Raising a lower bound with T1 and T2 operators, a few at a time: 4 electrons in 4 orbitals of ketene

Ketene (C₂H₂O, SMILES C=C=O, with its heavy atoms numbered from the left). It lies in the yz plane. Bond lengths in Å: C1–C2 1.29; C2–O 1.16. We keep 4 electrons in 4 localized RHF/6-31G* orbitals, and freeze the other 18. Filled in the mean field: 1 = πy(C2–O), 2 = πx(C1–C2). Empty: 3 = πy*(C2–O), 4 = πx*(C1–C2–O).

Let a_p and b_p remove an up and a down electron from orbital p, and E_pq = a_p†a_q + b_p†b_q. Then H = Σ h_pq E_pq + ½ Σ (pq|rs) (E_pq E_rs − δ_qr E_ps) is defined by these rounded integrals, with h_pq = h_qp and (pq|rs) = (qp|rs) = (rs|pq). Any others are set to zero. That can drop small repulsion integrals, apart from their mean field, which we add to h. With that and the rounding, this H is only a model of the active space. Energies are in millihartree.
h11 = −1804, h22 = −1495, h33 = −1406, h44 = −1282, h13 = −22, h24 = 147
(11|11) = 626, (11|22) = 296, (11|33) = 527, (11|44) = 405, (22|22) = 482, (22|33) = 383, (22|44) = 451, (33|33) = 572, (33|44) = 467, (44|44) = 498
(12|12) = 3, (13|13) = 143, (14|14) = 9, (23|23) = 9, (24|24) = 117, (34|34) = 18
(11|13) = −107, (11|24) = −87, (22|13) = 67, (22|24) = 24, (33|13) = 18, (33|24) = −95, (44|13) = 41, (44|24) = −42
(12|14) = −4, (12|23) = 5, (12|34) = −6, (13|24) = −14, (14|23) = −5, (14|34) = 5, (23|34) = −10

E₀ is the lowest energy of this finite-basis H for N↑ = 2 up and N↓ = 2 down electrons. Write u_p = a_p†a_p and d_p = b_p†b_p for the occupations. ⟨H⟩ is linear in the moments, the expectation values of normal-ordered products, which make up the reduced density matrices (RDMs). As H is real, we can take the state to be real, so that a product and its adjoint have the same moment. We also average every state over exchanging up and down, so that ⟨d1⟩ = ⟨u1⟩ and so on. Minimizing ⟨H⟩ over all values of the moments that meet a chosen set of necessary conditions is a semidefinite program, and gives a lower bound (the variational 2-RDM method, or bootstrap).

The N-representability conditions that we impose are:
- Sum rules: ⟨(N↑ − 2)X⟩ = ⟨(N↓ − 2)X⟩ = 0, where X is 1, a_p†a_q or b_p†b_q.
- The square O†O has ⟨O†O⟩ ≥ 0 for every real combination O of the operators in a chosen basis, so that their moment matrix ⟨A†B⟩ is positive semidefinite. It has a block for each way of changing N↑ and N↓, up to exchanging them: a†a (with b†b and 1), a†b, aa, ba, a†a†, a†b†, a and a†. Complete blocks give the P (pair), Q (hole pair) and G (particle–hole) conditions.

For a cubic operator O, the three-body terms cancel in the anticommutator {O†, O} = O†O + OO†, which we take as its square. So ⟨{O†, O}⟩ ≥ 0 is one more condition on the same moments (Erdahl). Cubic operators in the basis get blocks of their own, with entries ⟨{A†, B}⟩. The blocks are a†aa (with b†ba) and b†aa, which if complete give the T2 condition, and aaa and baa, which give T1. As in the T2′ condition, block a†aa can also take linear operators L′ and L″, through ⟨(O + L′)†(O + L′) + (O + L″)(O + L″)†⟩ ≥ 0. We still write this as ⟨{O†, O}⟩, counting L′ and L″ among O's terms and marking them, as in a1′ and a1″.

This H is small enough to diagonalize, so we do that first. To make a trial state, we take the main kets of the exact lowest state, and optimize and round their amplitudes. This trial state, which we don't normalize, gives an upper bound. In its kets, pq creates the singlet pair a_p†b_q† + a_q†b_p†, and pp creates a_p†b_p†.
ψ = 500|11 22⟩ − 68|11 44⟩ − 68|22 33⟩ + 14|13 22⟩ + 10|33 44⟩ − 8|11 24⟩ − 6|12 34⟩ − 4|13 44⟩ − 3|11 33⟩ − 2|22 44⟩
Its energy is U ≈ −4348.010, and its correlation energy, counted from its first ket, is 36. The orbitals hold 1.96, 1.96, 0.04 and 0.04 electrons. By the gap we mean U minus the lower bound, and by a gain or loss a rise or fall of the lower bound. We also use E₀ to judge our progress and decide when to stop.

We start with every linear and quadratic operator in the basis. The bound is then −4349.434.

At each step we look for single operators or small groups that would rule out the current minimizer, and shortlist them, mainly by cheap estimates that use ψ. We try each candidate by solving again, and keep the one that raises the bound most per operator. Those that we show or work through are picked afterwards: the winner, and a sample that favours large gains and violations. Choices are made before rounding, and ties or very near ties are broken arbitrarily. Gains, losses and computed bounds follow from the rounded gaps, so a very small gain or loss shows as zero. Moments, matrix entries, weights and other diagnostics are each rounded from unrounded values, so they can disagree in the last digits, or show as zero when small. Numbers are computed in floating point unless they are called proved. Proved bounds are rounded outwards, and the windows between them come from the printed numbers, as do percentages. By the minimizer we mean the optimal moments, taken near their analytic centre if they aren't unique.

The dual solution is a certificate: it writes ⟨H⟩ as the bound plus nonnegative terms, such as weighted squares. A term's slack is its value in ψ, so the slacks add up to the gap and show where the bound, or ψ, falls short. In a tight certificate, an operator's square can therefore have a large weight only if the operator nearly annihilates ψ. A certificate's split into squares isn't unique, so squares that we quote in different places can come from different splits. If a square averages to −v at the minimizer, forcing it up to zero should raise the bound by about kv²/2, where k is its stiffness. A new operator often gains more than that, since it allows other squares too. One extra solve gives the stiffness of every square: 1/k = gᵀ(∇²Φ)⁻¹g, where g is the gradient of that average with respect to the independent moments, and Φ = −μ Σ log det is the interior-point solver's barrier, summed over the blocks and scalar inequalities, at the central path's point with μ = gap/200.

Step 1. The gap is 1.424. We try 22 candidates, and show 9.
Terms with most slack, taking at most one from each block: the square of a1†a2 + b1†b2 + a4†a3 + b4†b3 + … with weight 11 has 0.92.
(a) The minimizer has ⟨u1d4⟩ = 0.005 (0.018 in ψ) and ⟨u1u4⟩ = 0.005 (0.018 in ψ). For A = b4a4a1 and B = b2a2a1,
⟨{A†, A}⟩ = 1 − ⟨u1⟩ − 2⟨u4⟩ + ⟨u1u4⟩ + ⟨u1d4⟩ + ⟨u4d4⟩ = 0.009
⟨{A†, B}⟩ = ⟨a2†b2†b4a4⟩ = −0.140, ⟨{B†, B}⟩ = 1 − ⟨u1⟩ − 2⟨u2⟩ + ⟨u1u2⟩ + ⟨u1d2⟩ + ⟨u2d2⟩ = 0.99
So O = A + 0.1B has ⟨{O†, O}⟩ = −0.0091, against 0.019 in ψ.
Adding b2a2a1 and b4a4a1 would give the enlarged matrix the lowest eigenvalue −0.011, whose eigenvector's square has stiffness 2300, which suggests a gain of 0.14. They gain 0.063, though neither helps alone.
(b) The minimizer has ⟨u2u3⟩ = 0.005 (0.019 in ψ) and ⟨u1d2⟩ = 0.975 (0.963 in ψ). For A = b1†a3a2 and B = b3†a2a1,
⟨{A†, A}⟩ = ⟨u1⟩ − ⟨u1d2⟩ − ⟨u1d3⟩ + ⟨u2u3⟩ = 0.008
⟨{A†, B}⟩ = ⟨a1†b1†b3a3⟩ = −0.139, ⟨{B†, B}⟩ = ⟨u3⟩ + ⟨u1u2⟩ − ⟨u1d3⟩ − ⟨u2d3⟩ = 0.99
So O = A + 0.1B has ⟨{O†, O}⟩ = −0.010, against 0.019 in ψ.
Adding b1†a3a2 and b3†a2a1 would give eigenvalue −0.011 and stiffness 2400, so we expect 0.15. They gain 0.064, though neither helps alone.
(c) The minimizer has ⟨u1u4⟩ = 0.005 (0.018 in ψ), ⟨u1d2⟩ = 0.975 (0.963 in ψ), ⟨u1⟩ = 0.980, ⟨u2⟩ = 0.980, ⟨u4⟩ = 0.020, ⟨u2u4⟩ = 0, ⟨u2d2⟩ = 0.98, ⟨u2d4⟩ = 0.000 and ⟨a2†b2†b4a4⟩ = −0.140. For O = d4a4 − 0.9 u2a4 + 0.9 d1a4 + 0.3 b4†b2a2,
⟨{O†, O}⟩ = ⟨u4⟩ + 0.81⟨u2⟩ + 0.81⟨u1⟩ + 0.09[⟨u4⟩ − ⟨u2u4⟩ + ⟨u2d2⟩ − ⟨u2d4⟩] − 1.8⟨u2d4⟩ + 1.8⟨u1u4⟩ + 1.14⟨a2†b2†b4a4⟩ − 1.62⟨u1d2⟩ = 1.698 (diagonal) − 1.730 (cross terms) = −0.032, against 0.018 in ψ.
Adding u2a4, d1a4, b4†b2a2 and d4a4 would give eigenvalue −0.013 and stiffness 5200, so we expect 0.44. They gain 0.327.
Gains from other candidates: u2a4, d1a4 and b4†b2a2 → 0.056; d1a1, b1†b3a3, d2a1 and a1″ → 0.277; d1a2, d2a2, b2†b4a4 and a2″ → 0.327; b1a2a1 and b3a3a2 → 0.064; b1a4a1 and b3a4a3 → 0.064; b2a3a2 and b4a4a3 → 0.063.
We keep u2a4, d1a4, b4†b2a2 and d4a4. To see why d4a4 and b4†b2a2 go together, note that d4a4|11 44⟩ = b4†b2a2|11 22⟩. These kets have amplitudes −68 and 500 in ψ, so they cancel in d4a4 + 0.14 b4†b2a2. Its square averages to 0.00095 in ψ, against 0.019 for d4a4 alone. The new certificate has b4†b2a2 in the square of d4a4 − 0.24 u2a4 + 0.22 d1a4 + 0.17 b4†b2a2, with weight 104, and its cross terms with b4†b2a2 supply 44 of the coefficient 234 of ⟨a2†b2†b4a4⟩ in ⟨H⟩.

Step 2. The gap is 1.097. We try 32 candidates, and show 7.
The minimizer has ⟨u3d4⟩ = 0.0037 (0.0007 in ψ) and ⟨a3†b3†b4a4⟩ = 0.005 (0.001 in ψ; coefficient 36 in ⟨H⟩, counting every term with this moment). For A = b4†a3a1, B = b4†a4a2 and C = b3†a4a1,
⟨{A†, A}⟩ = ⟨u4⟩ + ⟨u1u3⟩ − ⟨u1d4⟩ − ⟨u3d4⟩ = 0
⟨{A†, B}⟩ = ⟨a1†a3†a4a2⟩ = 0, ⟨{B†, B}⟩ = ⟨u4⟩ + ⟨u2u4⟩ − ⟨u2d4⟩ − ⟨u4d4⟩ = 0
⟨{A†, C}⟩ = −⟨a3†b3†b4a4⟩ = −0.0051, ⟨{B†, C}⟩ = −⟨a1†b4†b3a2⟩ = −0.0051, ⟨{C†, C}⟩ = ⟨u3⟩ + ⟨u1u4⟩ − ⟨u1d3⟩ − ⟨u3d4⟩ = 0.031
So O = A + B + 0.3C has ⟨{O†, O}⟩ = −0.0033, against 0.0011 in ψ.
Adding b3†a4a1, b4†a3a1 and b4†a4a2 would give eigenvalue −0.0016 and stiffness 570000, so we expect 0.73. They gain 0.542, though none of them helps alone.
Other candidates:
add | lowest eigenvector of the enlarged matrix | eigenvalue −v | eigenvector's square in ψ | k | kv²/2 | gain
a2†a3a1, b1†b2a3, b4†b3a3 | a2†a3a1 + 0.2 b1†b2a3 + 0.2 b4†b3a3 + … | −0.0016 | 0.00070 | 630000 | 0.81 | 0.554
a2†a3a1, b4†b3a3 | 0.9 a2†a3a1 − 0.3 d4a4 + 0.2 b4†b3a3 − 0.05 b4†b2a2 + … | −0.00095 | 0.00036 | 1200000 | 0.54 | 0.362
b2†b4a4 | 0.9 d4a4 − 0.2 u2a4 + 0.2 d1a4 + 0.017 b2†b4a4 + … | −0.00027 | 0.0010 | 2000000 | 0.073 | 0.038
d4a2 | 0.9 d4a4 − 0.2 u2a4 + 0.2 d1a4 + 0.1 d4a2 + … | −0.00029 | 0.0010 | 1900000 | 0.080 | 0.041
a2″ | 0.9 d4a4 − 0.2 u2a4 + 0.2 d1a4 + 0.1 a2″ + … | −0.00026 | 0.0010 | 1900000 | 0.064 | 0.038
b4a3a1, b3a3a2, b4a4a2 | 0.7 b4a3a1 + 0.7 b4a4a2 − 0.2 b3a3a2 | −0.0016 | 0.00060 | 570000 | 0.73 | 0.542
We keep a2†a3a1, b1†b2a3 and b4†b3a3. Since b1†b2a3 puts an electron into the nearly full πy(C2–O), and its adjoint puts an electron into the nearly full πx(C1–C2), both nearly annihilate ψ, and its square averages to only 0.036 there. The new certificate has b1†b2a3 in the square of a2†a3a1 + 0.29 d4a4 + 0.09 b4†b3a3 + 0.09 b1†b2a3 + 0.05 b4†b2a2 + …, with weight 414, and its cross terms with b1†b2a3 supply −3.5 of the coefficient −20 of ⟨a1†b2†b3a4⟩ in ⟨H⟩.

Step 3. The gap is 0.543. We try 44 candidates, and show 8.
Slack in each block or other part of the certificate, leaving out any that rounds to zero: a†a 0.22, a†b 0.03, ba 0.04, a†b† 0.02, a†aa 0.23.
For A = b2†a3a1 and B = b1†a3a2,
⟨{A†, A}⟩ = ⟨u2⟩ + ⟨u1u3⟩ − ⟨u1d2⟩ − ⟨u2d3⟩ = −0.00024
⟨{A†, B}⟩ = −⟨a1†b1†b2a2⟩ = −0.0023, ⟨{B†, B}⟩ = ⟨u1⟩ − ⟨u1d2⟩ − ⟨u1d3⟩ + ⟨u2u3⟩ = 0.030
So O = A + 0.1B has ⟨{O†, O}⟩ = −0.00040, against 0.00015 in ψ.
Adding b1†a3a2 and b2†a3a1 would give eigenvalue −0.00042 and stiffness 550000, so we expect 0.049. They gain 0.047, and separately they gain 0.000 and 0.022.
Other candidates:
add | eigenvector | −v | in ψ | k | kv²/2 | gain
u1a2, a4′ | 0.7 a4′ + 0.5 d4a4 − 0.3 u2a4 + 0.3 d1a4 + … | −0.00069 | 0.0016 | 280000 | 0.067 | 0.051
a1†a3a2, d1a2, b2†b4a4 | 0.9 d4a4 − 0.2 u2a4 + 0.2 d1a4 + 0.2 b4†b2a2 + … | −0.00045 | 0.00091 | 1800000 | 0.18 | 0.095
u4a2 | 0.9 d4a4 − 0.2 u2a4 + 0.2 d1a4 + 0.1 u4a2 + … | −0.00027 | 0.0010 | 2200000 | 0.080 | 0.048
d2a4 | 0.8 d4a4 − 0.3 u2a4 + 0.3 a2†a3a1 + 0.2 d2a4 + … | −0.000049 | 0.00088 | 7000000 | 0.008 | 0.010
b2†b4a4 | 0.9 d4a4 − 0.2 u2a4 + 0.2 d1a4 + 0.017 b2†b4a4 + … | −0.00029 | 0.0010 | 2200000 | 0.093 | 0.051
d4a2 | 0.9 d4a4 − 0.2 u2a4 + 0.2 d1a4 + 0.1 d4a2 + … | −0.00030 | 0.0010 | 2100000 | 0.095 | 0.053
a4′ | 0.6 d4a4 + 0.6 a4′ − 0.3 u2a4 + 0.3 d1a4 + … | −0.00030 | 0.0018 | 470000 | 0.021 | 0.017
We keep d4a2, which takes two electrons from πx(C1–C2) and πx*(C1–C2–O) and puts one into πx*(C1–C2–O). The new certificate has d4a2 in the square of d4a4 + 0.46 a2†a3a1 − 0.18 u2a4 + 0.12 d4a2 + …, with weight 212.

Step 4. The gap is 0.490. We try 41 candidates, and show 7.
Terms with most slack: the square of d4a4 + 0.45 a2†a3a1 − 0.18 u2a4 + 0.16 b4†b2a2 + … with weight 212 has 0.16; the square of a1†a3 + b1†b3 − 0.25 u1 + 0.28 + … with weight 269 has 0.13.
For A = b2a4a2 and B = b1a4a1,
⟨{A†, A}⟩ = 1 − 2⟨u2⟩ − ⟨u4⟩ + ⟨u2u4⟩ + ⟨u2d2⟩ + ⟨u2d4⟩ = −0.00026
⟨{A†, B}⟩ = ⟨a1†b1†b2a2⟩ = 0.0024, ⟨{B†, B}⟩ = 1 − 2⟨u1⟩ − ⟨u4⟩ + ⟨u1u4⟩ + ⟨u1d1⟩ + ⟨u1d4⟩ = 0.031
So O = A − 0.1B has ⟨{O†, O}⟩ = −0.00043, against 0.00015 in ψ.
Adding b1a4a1 and b2a4a2 would give eigenvalue −0.00045 and stiffness 470000, so we expect 0.048. They gain 0.045, and separately they gain 0.000 and 0.020.
Other candidates:
add | eigenvector | −v | in ψ | k | kv²/2 | gain
u1a4 | 0.9 d4a4 − 0.2 u2a4 + 0.2 u1a4 + 0.2 b4†b2a2 + … | −0.000059 | 0.00068 | 1900000 | 0.003 | 0.004
a1†a3a2 | d4a4 − 0.2 u2a4 + 0.2 b4†b2a2 − 0.07 a1†a3a2 + … | −0.00015 | 0.00059 | 9700000 | 0.11 | 0.042
a1†a3a2, d3a4 | 0.8 d4a4 − 0.4 d3a4 − 0.3 d1a4 + 0.3 u2a4 + … | −0.00041 | 0.00022 | 920000 | 0.077 | 0.102
b4†b1a1 | 0.9 d4a4 + 0.3 a2†a3a1 − 0.2 u2a4 + 0.01 b4†b1a1 + … | −0.000035 | 0.00061 | 13000000 | 0.008 | 0.009
b1†a3a2, b2†a3a1 | b2†a3a1 + 0.08 b1†a3a2 | −0.00045 | 0.000060 | 470000 | 0.048 | 0.045
b3†a3a1, b4†a4a1, b4†a3a2 | 0.8 b4†a4a1 − 0.5 b3†a3a1 − 0.2 b4†a3a2 | −0.00084 | 0.00027 | 94000 | 0.033 | 0.045
We keep a1†a3a2 and d3a4. Since a1†a3a2 puts an electron into the nearly full πy(C2–O), and its adjoint puts an electron into the nearly full πx(C1–C2), both nearly annihilate ψ, and its square averages to only 0.037 there. The new certificate has a1†a3a2 in the square of d4a4 − 0.3 d3a4 + 0.23 a2†a3a1 − 0.09 a1†a3a2 + 0.08 b1†b2a3 + …, with weight 372, and its cross terms with a1†a3a2 supply 4.9 of the coefficient 6 of ⟨a1†b2†b1a2⟩ in ⟨H⟩.

Step 5. The gap is 0.388. We try 42 candidates, and show 9.
Slack by part: a†a 0.153, a†b 0.028, ba 0.006, a†b† 0.030, a†aa 0.171.
The minimizer has ⟨u2d3⟩ = 0.0168 (0.0187 in ψ) and ⟨u2a1†a3⟩ = 0.0216 (0.0231 in ψ; coefficient 248 in ⟨H⟩). For A = a2†a3a1, B = b3†b2a3, C = b1†b2a3 and D = b4†b3a3,
⟨{A†, A}⟩ = ⟨u2⟩ − ⟨u1u2⟩ + ⟨u1u3⟩ − ⟨u2u3⟩ = 0.00042
⟨{A†, B}⟩ = −⟨a1†b3†b2a2⟩ = −0.00010, ⟨{B†, B}⟩ = ⟨u3⟩ − ⟨u2u3⟩ + ⟨u2d3⟩ − ⟨u3d3⟩ = 0.00103
⟨{A†, C}⟩ = −⟨a1†b1†b2a2⟩ = −0.00186, ⟨{B†, C}⟩ = ⟨a1†a3⟩ − ⟨u2a1†a3⟩ − ⟨d3a1†a3⟩ = 0.00546, ⟨{C†, C}⟩ = ⟨u1⟩ − ⟨u1u2⟩ − ⟨u1d3⟩ + ⟨u2d3⟩ = 0.0322
⟨{A†, D}⟩ = −⟨a1†b4†b3a2⟩ = −0.0032, ⟨{B†, D}⟩ = 0, ⟨{C†, D}⟩ = ⟨a1†a3†a4a2⟩ = 0.0002, ⟨{D†, D}⟩ = ⟨u4⟩ − ⟨u3u4⟩ + ⟨u3d3⟩ − ⟨u3d4⟩ = 0.032
So O = A − 0.8B + 0.2C + 0.1D has ⟨{O†, O}⟩ = −0.00028, against 0.00048 in ψ.
Adding b3†b2a3 would give eigenvalue −0.00023 and stiffness 530000, so we expect 0.014. It gains 0.039.
Other candidates:
add | eigenvector | −v | in ψ | k | kv²/2 | gain
b2†b4a2 | 0.6 u2a4 − 0.6 d1a4 − 0.5 d3a4 + 0.2 b2†b4a2 + … | −0.000038 | 0.00028 | 2100000 | 0.002 | 0.003
b3†b1a2 | 0.9 d4a4 − 0.2 u2a4 + 0.2 d1a4 − 0.018 b3†b1a2 + … | −0.00014 | 0.00052 | 6400000 | 0.063 | 0.046
d3a2 | 0.9 d4a4 − 0.2 u2a4 + 0.2 d1a4 − 0.04 d3a2 + … | −0.000023 | 0.00060 | 11000000 | 0.003 | 0.008
b3†b4a3 | 0.7 d4a4 − 0.6 b3†b4a3 − 0.3 d3a4 − 0.2 d1a4 + … | −0.00062 | 0.00044 | 94000 | 0.018 | 0.023
b3†b1a4 | 0.9 d4a4 − 0.3 u2a4 + 0.3 d1a4 − 0.04 b3†b1a4 + … | −0.000043 | 0.00066 | 4900000 | 0.005 | 0.010
b4†b1a3 | 0.7 b4†b1a3 + 0.5 a2†a3a1 − 0.2 u2a4 + 0.2 d1a4 + … | −0.00040 | 0.00020 | 170000 | 0.014 | 0.026
b3†a3a1, b4†a4a1, b4†a3a2 | 0.7 b3†a3a1 − 0.7 b4†a4a1 + 0.2 b4†a3a2 | −0.00076 | 0.00011 | 110000 | 0.032 | 0.025
b4a4a1, b4a3a2, b3a4a2 | 0.7 b3a4a2 + 0.7 b4a3a2 − 0.2 b4a4a1 | −0.00076 | 0.00011 | 110000 | 0.032 | 0.025
We keep b3†b1a2, which takes two electrons from πy(C2–O) and πx(C1–C2) and puts one into πy*(C2–O).

Step 6. The gap is 0.342. We try 40 candidates, and show 7.
Terms with most slack: the square of d4a4 + 0.26 a2†a3a1 − 0.18 d3a4 − 0.13 a1†a3a2 + … with weight 430 has 0.13; the square of a1†a3 + b1†b3 − 0.36 u1 + 0.51 + … with weight 261 has 0.10.
(a) The minimizer has ⟨u2d3⟩ = 0.0171 (0.0187 in ψ) and ⟨u4⟩ = 0.0193 (0.0188 in ψ). For A = b4a4a2, B = b3a2a1 and C = b3a3a2,
⟨{A†, A}⟩ = 1 − ⟨u2⟩ − 2⟨u4⟩ + ⟨u2u4⟩ + ⟨u2d4⟩ + ⟨u4d4⟩ = −0.00011
⟨{A†, B}⟩ = −⟨a1†b3†b4a4⟩ = 0.00014, ⟨{B†, B}⟩ = 1 − ⟨u1⟩ − ⟨u2⟩ − ⟨u3⟩ + ⟨u1u2⟩ + ⟨u1d3⟩ + ⟨u2d3⟩ = 0.0007
⟨{A†, C}⟩ = ⟨a3†b3†b4a4⟩ = 0.0020, ⟨{B†, C}⟩ = ⟨a1†a3⟩ − ⟨u2a1†a3⟩ − ⟨d3a1†a3⟩ = 0.0054, ⟨{C†, C}⟩ = 1 − ⟨u2⟩ − 2⟨u3⟩ + ⟨u2u3⟩ + ⟨u2d3⟩ + ⟨u3d3⟩ = 0.033
So O = A + 0.9B − 0.2C has ⟨{O†, O}⟩ = −0.00072, against 0.00020 in ψ.
Adding b3a2a1, b3a3a2 and b4a4a2 would give eigenvalue −0.00040 and stiffness 350000, so we expect 0.028. They gain 0.020, and separately they gain 0.000, 0.000 and 0.005.
(b) The minimizer has ⟨u2d3⟩ = 0.0171 (0.0187 in ψ) and ⟨u2a1†a3⟩ = 0.0217 (0.0231 in ψ; coefficient 248 in ⟨H⟩). For A = a2†a3a1, B = b3†b2a3, C = b1†b2a3 and D = b4†b3a3,
⟨{A†, A}⟩ = ⟨u2⟩ − ⟨u1u2⟩ + ⟨u1u3⟩ − ⟨u2u3⟩ = 0.00046
⟨{A†, B}⟩ = −⟨a1†b3†b2a2⟩ = −0.00012, ⟨{B†, B}⟩ = ⟨u3⟩ − ⟨u2u3⟩ + ⟨u2d3⟩ − ⟨u3d3⟩ = 0.00102
⟨{A†, C}⟩ = −⟨a1†b1†b2a2⟩ = −0.00199, ⟨{B†, C}⟩ = ⟨a1†a3⟩ − ⟨u2a1†a3⟩ − ⟨d3a1†a3⟩ = 0.00540, ⟨{C†, C}⟩ = ⟨u1⟩ − ⟨u1u2⟩ − ⟨u1d3⟩ + ⟨u2d3⟩ = 0.0329
⟨{A†, D}⟩ = −⟨a1†b4†b3a2⟩ = −0.00334, ⟨{B†, D}⟩ = 0, ⟨{C†, D}⟩ = ⟨a1†a3†a4a2⟩ = 0.0002, ⟨{D†, D}⟩ = ⟨u4⟩ − ⟨u3u4⟩ + ⟨u3d3⟩ − ⟨u3d4⟩ = 0.033
So O = A − 0.7B + 0.2C + 0.1D has ⟨{O†, O}⟩ = −0.00019, against 0.00047 in ψ.
Adding b3†b2a3 would give eigenvalue −0.00023 and stiffness 660000, so we expect 0.017. It gains 0.040.
Gains from other candidates: b2†b4a2 → 0.005; d2a4 → 0.017; b3†b4a3 → 0.022; b4†b1a3 → 0.023; b3†a4a1, b3†a4a3 and b4†a3a1 → 0.020.
We keep b3†b2a3, which takes two electrons from πx(C1–C2) and πy*(C2–O) and puts one into πy*(C2–O). The new certificate has b3†b2a3 in the square of d4a4 + 0.43 a2†a3a1 − 0.33 b3†b2a3 + 0.13 b1†b2a3 + …, with weight 310, and its cross terms with b3†b2a3 supply −26 of the coefficient −88 of ⟨a1†a3⟩ in ⟨H⟩.

Step 7. The gap is 0.302. We try 43 candidates, and show 6.
add | eigenvector | −v | in ψ | k | kv²/2 | gain
a1†a4a3 | 0.6 b3†b2a3 + 0.4 u2a4 − 0.4 d1a4 − 0.008 a1†a4a3 + … | −0.000044 | 0.00022 | 1800000 | 0.002 | 0.005
u3a4, b3†b4a3, a4′ | 0.6 b3†b4a3 + 0.4 a4′ − 0.3 u3a4 + 0.3 d3a4 + … | −0.0010 | 0.00046 | 34000 | 0.017 | 0.047
b3†b2a1 | 0.9 d4a4 − 0.2 b3†b2a3 − 0.2 a2†a3a1 − 0.011 b3†b2a1 + … | −0.000039 | 0.00029 | 9000000 | 0.007 | 0.010
b3†b4a3 | 0.6 d4a4 − 0.6 b3†b4a3 + 0.3 a2†a3a1 − 0.3 d3a4 + … | −0.00052 | 0.00035 | 120000 | 0.016 | 0.033
b4†a3a1 | b4†a3a1 | −0.000068 | 0.000050 | 870000 | 0.002 | 0.002
b1a3a1, b2a3a2 | b1a3a1 − 0.06 b2a3a2 | −0.00016 | 0.000024 | 900000 | 0.012 | 0.012
We keep b3†b4a3, which takes two electrons from πy*(C2–O) and πx*(C1–C2–O) and puts one into πy*(C2–O).

Step 8. The gap is 0.269. We try 40 candidates, and show 6.
add | eigenvector | −v | in ψ | k | kv²/2 | gain
u1a2 | 0.6 u2a4 − 0.5 d1a4 − 0.5 d3a4 − 0.01 u1a2 + … | −0.000083 | 0.00017 | 2700000 | 0.009 | 0.010
a3†a4a1, b1†b2a1, a4″ | 0.6 b1†b2a1 − 0.5 b3†b4a3 + 0.4 a4″ − 0.3 d1a4 + … | −0.00031 | 0.00020 | 290000 | 0.014 | 0.036
b1†b2a1 | 0.6 d4a4 + 0.5 b1†b2a1 − 0.5 b3†b4a3 − 0.2 d3a4 + … | −0.00014 | 0.00021 | 690000 | 0.007 | 0.024
b2†b4a4 | 0.5 d4a4 − 0.4 u2a4 + 0.4 d1a4 − 0.04 b2†b4a4 + … | −0.000058 | 0.00021 | 2600000 | 0.004 | 0.008
b3†b4a1 | 0.9 b3†b4a3 − 0.3 b3†b2a3 − 0.2 u2a4 − 0.1 b3†b4a1 + … | −0.00021 | 0.00024 | 200000 | 0.004 | 0.007
b4†b1a3 | 0.7 b4†b1a3 + 0.7 a2†a3a1 + 0.2 b4†b3a3 − 0.2 u2a4 + … | −0.00020 | 0.00012 | 300000 | 0.006 | 0.010
We keep b1†b2a1, which takes two electrons from πy(C2–O) and πx(C1–C2) and puts one into πy(C2–O). The new certificate has b1†b2a1 in the square of d4a4 + 0.52 a2†a3a1 + 0.27 b1†b2a1 − 0.23 b3†b2a3 + …, with weight 410, and its cross terms with b1†b2a1 supply 49 of the coefficient 286 of ⟨a1†b3†b1a3⟩ in ⟨H⟩.

Step 9. The gap is 0.245. We try 40 candidates, and show 10.
Terms with most slack: the square of d4a4 + 0.59 a2†a3a1 + 0.26 b1†b2a1 − 0.22 b3†b2a3 + … with weight 410 has 0.10; the square of a1†a3 + b1†b3 − 0.51 u1 + 0.84 + … with weight 191 has 0.06.
add | eigenvector | −v | in ψ | k | kv²/2 | gain
a3†a4a1, d2a2, a4′ | 0.7 a4′ + 0.6 d4a4 − 0.4 b3†b2a3 + 0.2 b4†b2a2 + … | −0.00020 | 0.00041 | 730000 | 0.015 | 0.029
b1†b4a1 | 0.4 b1†b4a1 − 0.4 d4a4 − 0.4 u2a4 + 0.4 d1a4 + … | −0.00010 | 0.00017 | 390000 | 0.002 | 0.005
d2a2 | 0.5 u2a4 − 0.5 d1a4 − 0.5 d3a4 − 0.01 d2a2 + … | −0.000089 | 0.00014 | 4100000 | 0.016 | 0.015
b3†b4a1 | 0.7 b3†b4a3 + 0.5 d4a4 − 0.4 b3†b2a3 − 0.1 b3†b4a1 + … | −0.00016 | 0.00026 | 600000 | 0.008 | 0.018
d3a2 | 0.8 d4a4 − 0.4 b3†b2a3 − 0.2 u2a4 − 0.022 d3a2 + … | −0.0000089 | 0.00024 | 13000000 | 0.001 | 0.004
b4†b1a3 | 0.7 b4†b1a3 + 0.4 a2†a3a1 − 0.3 u2a4 + 0.2 d1a4 + … | −0.00012 | 0.00015 | 420000 | 0.003 | 0.014
b4†b2a4 | 0.6 b3†b2a3 + 0.4 b4†b2a4 + 0.3 b3†b4a3 − 0.3 b1†b2a1 + … | −0.000077 | 0.00021 | 870000 | 0.003 | 0.006
a4′ | 0.5 a4′ − 0.5 d3a4 − 0.4 d1a4 + 0.4 u2a4 + … | −0.00011 | 0.000055 | 1400000 | 0.008 | 0.015
b1†a4a2, b2†a4a1 | b1†a4a2 + 0.06 b2†a4a1 | −0.00012 | 0.000027 | 1200000 | 0.009 | 0.007
b1a3a1, b2a3a2 | b1a3a1 − 0.06 b2a3a2 | −0.00012 | 0.000027 | 1200000 | 0.009 | 0.007
We keep b3†b4a1, which takes two electrons from πy(C2–O) and πx*(C1–C2–O) and puts one into πy*(C2–O).

Step 10. The gap is 0.227. We try 39 candidates, and show 10.
add | eigenvector | −v | in ψ | k | kv²/2 | gain
u3a4 | 0.7 b3†b2a3 − 0.4 d3a4 + 0.3 u3a4 − 0.2 d4a4 + … | −0.000095 | 0.00012 | 950000 | 0.004 | 0.006
a4†a3a1 | 0.8 a2†a3a1 − 0.5 b3†b4a3 − 0.3 d4a4 − 0.2 a4†a3a1 + … | −0.0000054 | 0.00010 | 4900000 | <0.001 | 0.000
b1†b4a1 | 0.7 d4a4 − 0.5 b1†b4a1 − 0.3 d3a4 − 0.3 d1a4 + … | −0.00013 | 0.00015 | 160000 | 0.001 | 0.002
d1a2 | 0.5 u2a4 − 0.5 d1a4 − 0.5 d3a4 − 0.01 d1a2 + … | −0.000086 | 0.00012 | 9500000 | 0.035 | 0.021
d2a2 | 0.5 u2a4 − 0.5 d1a4 − 0.5 d3a4 − 0.01 d2a2 + … | −0.000080 | 0.00012 | 10000000 | 0.032 | 0.018
b3†b1a4 | 0.7 b3†b2a3 + 0.3 u2a4 − 0.3 d1a4 − 0.06 b3†b1a4 + … | −0.000047 | 0.00015 | 2100000 | 0.002 | 0.005
b4†b1a3 | 0.7 b4†b1a3 − 0.3 u2a4 + 0.3 d1a4 + 0.3 d3a4 + … | −0.000089 | 0.00015 | 660000 | 0.003 | 0.010
a4′ | 0.5 a4′ − 0.5 d3a4 − 0.4 d1a4 + 0.4 u2a4 + … | −0.00011 | 0.000050 | 1500000 | 0.009 | 0.013
b1†a4a2, b2†a2a1, b2†a4a1 | b1†a4a2 − 0.3 b2†a2a1 + 0.07 b2†a4a1 | −0.00013 | 0.000027 | 1400000 | 0.012 | 0.010
b1a3a1, b2a3a2, b2a4a3 | b1a3a1 + 0.3 b2a4a3 − 0.07 b2a3a2 | −0.00013 | 0.000027 | 1400000 | 0.012 | 0.010
We keep d1a2, which takes two electrons from πy(C2–O) and πx(C1–C2) and puts one into πy(C2–O).

Step 11. The gap is 0.206. We try 35 candidates, and show 8.
Slack by part: a†a 0.062, a†b 0.005, ba 0.005, a†b† 0.027, a†aa 0.107.
(a) The minimizer has ⟨u3d4⟩ = 0.0021 (0.0007 in ψ). For A = a2†a3a1, B = b4†b1a3, C = b3†b2a3 and D = b4†b3a3,
⟨{A†, A}⟩ = ⟨u2⟩ − ⟨u1u2⟩ + ⟨u1u3⟩ − ⟨u2u3⟩ = 0.000377
⟨{A†, B}⟩ = −⟨a1†b2†b1a4⟩ = 0.000335, ⟨{B†, B}⟩ = ⟨u4⟩ − ⟨u1u4⟩ + ⟨u1d3⟩ − ⟨u3d4⟩ = 0.00079
⟨{A†, C}⟩ = −⟨a1†b3†b2a2⟩ = −0.00033, ⟨{B†, C}⟩ = −⟨a1†a3†a4a2⟩ = −0.00017, ⟨{C†, C}⟩ = ⟨u3⟩ − ⟨u2u3⟩ + ⟨u2d3⟩ − ⟨u3d3⟩ = 0.00105
⟨{A†, D}⟩ = −⟨a1†b4†b3a2⟩ = −0.00280, ⟨{B†, D}⟩ = −⟨u4a1†a3⟩ + ⟨d3a1†a3⟩ = −0.00486, ⟨{C†, D}⟩ = 0, ⟨{D†, D}⟩ = ⟨u4⟩ − ⟨u3u4⟩ + ⟨u3d3⟩ − ⟨u3d4⟩ = 0.0336
So O = A + 0.9B + 0.4C + 0.2D has ⟨{O†, O}⟩ = −0.00012, against 0.00020 in ψ.
Adding b4†b1a3 would give eigenvalue −0.00011 and stiffness 590000, so we expect 0.004. It gains 0.013.
(b) The minimizer has ⟨u3d4⟩ = 0.0021 (0.0007 in ψ). For A = b3†a4a2 and B = b4†a3a2,
⟨{A†, A}⟩ = ⟨u3⟩ + ⟨u2u4⟩ − ⟨u2d3⟩ − ⟨u3d4⟩ = 0.000059
⟨{A†, B}⟩ = −⟨a3†b3†b4a4⟩ = −0.00203, ⟨{B†, B}⟩ = ⟨u4⟩ + ⟨u2u3⟩ − ⟨u2d4⟩ − ⟨u3d4⟩ = 0.034
So O = A + 0.06B has ⟨{O†, O}⟩ = −0.000062, against 0.000024 in ψ.
Adding b3†a4a2 and b4†a3a2 would give eigenvalue −0.000062 and stiffness 2500000, so we expect 0.005. They gain 0.004, though neither helps alone.
Gains from other candidates: u3a4 → 0.003; a4†a3a1 → 0.000; u4a2 → 0.009; b4†b1a1 → 0.012; b4†b2a4 → 0.010; a4′ → 0.005.
We keep b4†b1a3, which takes two electrons from πy(C2–O) and πy*(C2–O) and puts one into πx*(C1–C2–O).

In tables, O combines the new operators, and perhaps some already in the basis, so that its square has a negative average at the minimizer.

Steps 12 to 19, showing only what we keep:
step | gap | add | O | ⟨{O†, O}⟩ | in ψ | gain
12 | 0.193 | u4a2 | (no short one found with round coefficients and a sizeable violation) | – | – | 0.029
13 | 0.164 | a4′ | (no short one found with round coefficients and a sizeable violation) | – | – | 0.012
14 | 0.152 | b3†b2a1 | (no short one found with round coefficients and a sizeable violation) | – | – | 0.009
15 | 0.143 | b4†b1a1 | b4†b1a3 + 0.5 b3†b2a3 + 0.4 a2†a3a1 + 0.1 b4†b3a3 − 0.017 b4†b1a1 − 0.01 b3†b2a1 | −0.000045 | 0.000020 | 0.008
16 | 0.135 | b2†b1a1 | (no short one found with round coefficients and a sizeable violation) | – | – | 0.009
17 | 0.126 | b4†b2a4 | (no short one found with round coefficients and a sizeable violation) | – | – | 0.006
18 | 0.120 | a3†a4a1, b3†b1a4 | b4†b2a4 − 0.14 d3a4 + 0.134 u2a4 − 0.12 d1a4 + 0.1 b3†b1a4 − 0.03 a3†a4a1 | −0.000042 | 0.000065 | 0.024
19 | 0.096 | a1†a4a3 | (no short one found with round coefficients and a sizeable violation) | – | – | 0.008

With 26 operators added, the bound is −4348.098 and the gap is 0.088. We stop here, because little is left to gain in this way.

To judge what completing one block would gain, we can add up kv²/2 over the negative eigenvectors that it would have at the last minimizer:
block | lowest eigenvalue | Σ kv²/2 | gain
a†aa | −0.00055 | 0.088 | 0.058
b†aa | −0.00022 | 0.028 | 0.032
aaa | 0 | 0 | 0.000
baa | −0.00022 | 0.028 | 0.032
Completing every cubic block would leave a gap of 0.030.

To see which of the first 18 choices still matter, we take each out of the final basis in turn:
operators | gain when added | loss if removed now
u2a4, d1a4, b4†b2a2, d4a4 | 0.327 | 0.379
a2†a3a1, b1†b2a3, b4†b3a3 | 0.554 | 0.065
d4a2 | 0.053 | 0.025
a1†a3a2, d3a4 | 0.102 | 0.074
b3†b1a2 | 0.046 | 0.052
b3†b2a3 | 0.040 | 0.014
b3†b4a3 | 0.033 | 0.000
b1†b2a1 | 0.024 | 0.027
b3†b4a1 | 0.018 | 0.010
d1a2 | 0.021 | 0.032
b4†b1a3 | 0.013 | 0.007
u4a2 | 0.029 | 0.033
a4′ | 0.012 | 0.020
b3†b2a1 | 0.009 | 0.011
b4†b1a1 | 0.008 | 0.011
b2†b1a1 | 0.009 | 0.002
b4†b2a4 | 0.006 | 0.024
a3†a4a1, b3†b1a4 | 0.024 | 0.028

Call an orbital full if it holds over 1.5 electrons in ψ, empty if under 0.5, and otherwise half-full. This is what the bound loses when a whole class of operators is taken out of the basis, leaving aside the constant and any linear operators:
takes electrons from | puts them into | operators | loss
empty, full | full | 5 | 0.186
empty, empty | full | 1 | 0.008
empty, full | empty | 8 | 0.166
full, full | full | 3 | 0.062
full, full | empty | 4 | 0.359
empty, empty | empty | 4 | 0.091

The sum-of-squares certificate for the conditions that we chose, rounded to rational numbers and verified in exact arithmetic, proves E₀ ≥ −4348.099. These are some of its main squares:
weight | operator | slack
518 | a1†b1† − 0.17 a1†b3† − 0.17 a3†b1† + 0.13 a3†b3† + … | 0.003
243 | a1†a3 + 0.14 b3†b1 − 0.13 d1 − 0.12 b2†b4 + … | 0.007
243 | b1†b3 + 0.14 a3†a1 − 0.13 u1 − 0.12 a2†a4 + … | 0.007
265 | a4′ + 0.56 d4a2 − 0.55 u4a2 − 0.46 d3a4 + … | 0.023
200 | b1†b2a1 − 0.61 b3†b2a3 + 0.27 d4a4 + 0.26 u4a2 + … | 0.007
153 | u2a4 − 0.96 d4a4 − 0.96 d1a4 − 0.89 d3a4 + … | 0.032
Note that (d1a4)†|11 22⟩ = (u2a4)†|11 22⟩. So this ket of ψ is annihilated by the adjoint of d1a4 − u2a4. Its square averages to 0.037 in ψ, against 1.0 for d1a4 alone.

With the trial state, we have proved −4348.099 ≤ E₀ ≤ −4348.010, a window of 0.089, or 0.25% of ψ's correlation energy. Our earlier diagonalization gave E₀ ≈ −4348.025, so the lower bound is off by 0.074 and the upper by 0.015.